Two qubits with antisymmetric exchange, and one mode with longitudinal coupling

With Pauli matrices X, Y, Z and an untruncated oscillator a, in units of a's quantum,
H = 0.5(Z₁ + Z₂) + X₁Z₂ − Z₁X₂ + a†a + 0.5Z₁(a + a†).
Bound the ground energy E from below, by sums of squares and by constraints on the ground state's moments.

Bounds are rounded outwards (lower ones down, upper ones up). Gaps and percentages come from the printed numbers, unless stated otherwise.

H is real. A Ritz state with up to 6 quanta gives E ≤ −2.35776038, which is S ≈ 0.122 below the uncoupled level at −2.236. Dropping the square A†A with A = 0.5Z₁ + a leaves −0.25 + 0.5(Z₁ + Z₂) + X₁Z₂ − Z₁X₂, so E ≥ −2.4861, a gap of 1.1 S.

Any other squares A†A may be dropped too, if what remains acts on the qubits alone. Letting A combine a, a† and qubit operators of the same symmetry gives −2.3619, closing 97% of that gap. Further terms in A, the best pair first, with the runners-up in brackets:
X₁Z₂a and X₁Z₂a†: −2.3592, 99% closed (in their place, the pair with Y₁Y₂a would reach about −2.3593 and that with Z₁a −2.3594).
Z₁a and Z₁a†: −2.357840, 99.9% closed (in their place, the pair with iY₁Z₂a would reach about −2.357840 and that with X₂a −2.358057).

Pruned and rounded, such a certificate is H = R + Σ Qᵢⱼvᵢ†vⱼ, with Q positive semidefinite and given by its lower triangle:
v = (Z₁, X₁Z₂, iY₁Z₂, a, a†),
Q = [0.537; −0.198, 0.137; 0.5, −0.25, 0.533; 0.38, 0.07, 0.138, 0.962; 0.12, −0.07, 0.138, 0, 0.038].
Expanding reproduces H's terms with oscillators, here up to adjoints:
Z₁a: 0.38 + 0.12 = 0.5
a†a: 0.962 + 0.038 = 1
X₁Z₂a: 0.07 − 0.07 = 0
iY₁Z₂a: −0.138 + 0.138 = 0
What remains is R = −1.245 + 0.5Z₂ − Z₁X₂, whose lowest eigenvalue gives E ≥ −2.364. This short version closes 95% of the first gap.

Allowing every A that is linear in the oscillator is the same as minimizing ⟨H⟩ over moments of degree 2 with all ⟨A†A⟩ ≥ 0, and gives −2.357840. An eigenstate also has ⟨[H, O]⟩ = 0, which that optimum violates. Of the most violated cases, these four gain most, with shares from unrounded bounds:
[H, Z₁a²] = −a − 2Z₁a² − 2iY₁Z₂a² has the mean −0.0033. Imposed alone, it closes 1.7% of what is left.
[H, X₂a²] = −Z₁X₂a − 2X₂a² + iY₂a² + 2iX₁Y₂a² has the mean −0.0030. Imposed alone, it closes 1.7% of what is left.
[H, Z₁Z₂a²] = −Z₂a − 2i(Y₁a² − Y₂a²) − 2Z₁Z₂a² has the mean 0.0015. Imposed alone, it closes 1.0% of what is left.
[H, X₁Z₂a] = 0.5iY₁Z₂ − X₁Z₂a + iY₁Z₂a + i(Y₁Z₂a² + Y₁Z₂a†a) has the mean 0.0013. Imposed alone, it closes under 1% of what is left.
A ground state has ⟨O†[H, O]⟩ ≥ 0 as well, since O cannot lower its energy. One case limits the fourth moment:
O = a²: ⟨Z₁a†²a + 2a†²a²⟩ ≤ 0.

In the table O runs over the products whose commutator fits the degree, and ⟨Oᵢ†[H, Oⱼ]⟩ is a positive matrix. A row keeps the bound from a subset of its constraints if that came out higher.
constraints | moments | lower bound | gap/S | time
degree 2: squares | 51 | −2.357840 | 6.5e-4 | 20 ms
and [H, O] | 51 | −2.357803 | 3.5e-4 | 20 ms
and O†[H, O] | 51 | −2.357803 | 3.5e-4 | 60 ms
degree 4: squares alone | 125 | −2.357840 | 6.5e-4 | 0.1 s
and O†[H, O] for O = a² | 125 | −2.3577617 | 1.1e-5 | 60 ms
and [H, O] | 125 | −2.35776131 | 7.6e-6 | 80 ms
and O†[H, O] | 125 | −2.35776040 | 1.6e-7 | 0.2 s
Squares of degree 4 alone gain nothing, as their quartic terms cannot cancel. The solver's residuals are bounded with the ground state's ‖aᵏψ‖ ≤ 0.5ᵏ, which follows from taking those powers for O. Maximizing ⟨H⟩ under the last row's constraints gives E ≤ −2.3577603 with no trial state.

With ⟨H⟩ held below the Ritz bound, the sixth row encloses these moments of the equal mixture of ground states:
moment | first row's optimum (uncertified) | proved
⟨Z₁⟩ | −0.549 | [−0.5494, −0.5493]
⟨Z₂⟩ | −0.447 | [−0.4473, −0.4472]
⟨X₁Z₂⟩ | −0.796 | [−0.7962, −0.7961]
⟨Z₁X₂⟩ | 0.894 | [0.8944, 0.8945]
⟨Z₁a⟩ | −0.265 | [−0.2646, −0.2645]
⟨a²⟩ | 0.132 | [0.1322, 0.1323]
⟨a†a⟩ | 0.096 | [0.0956, 0.0957]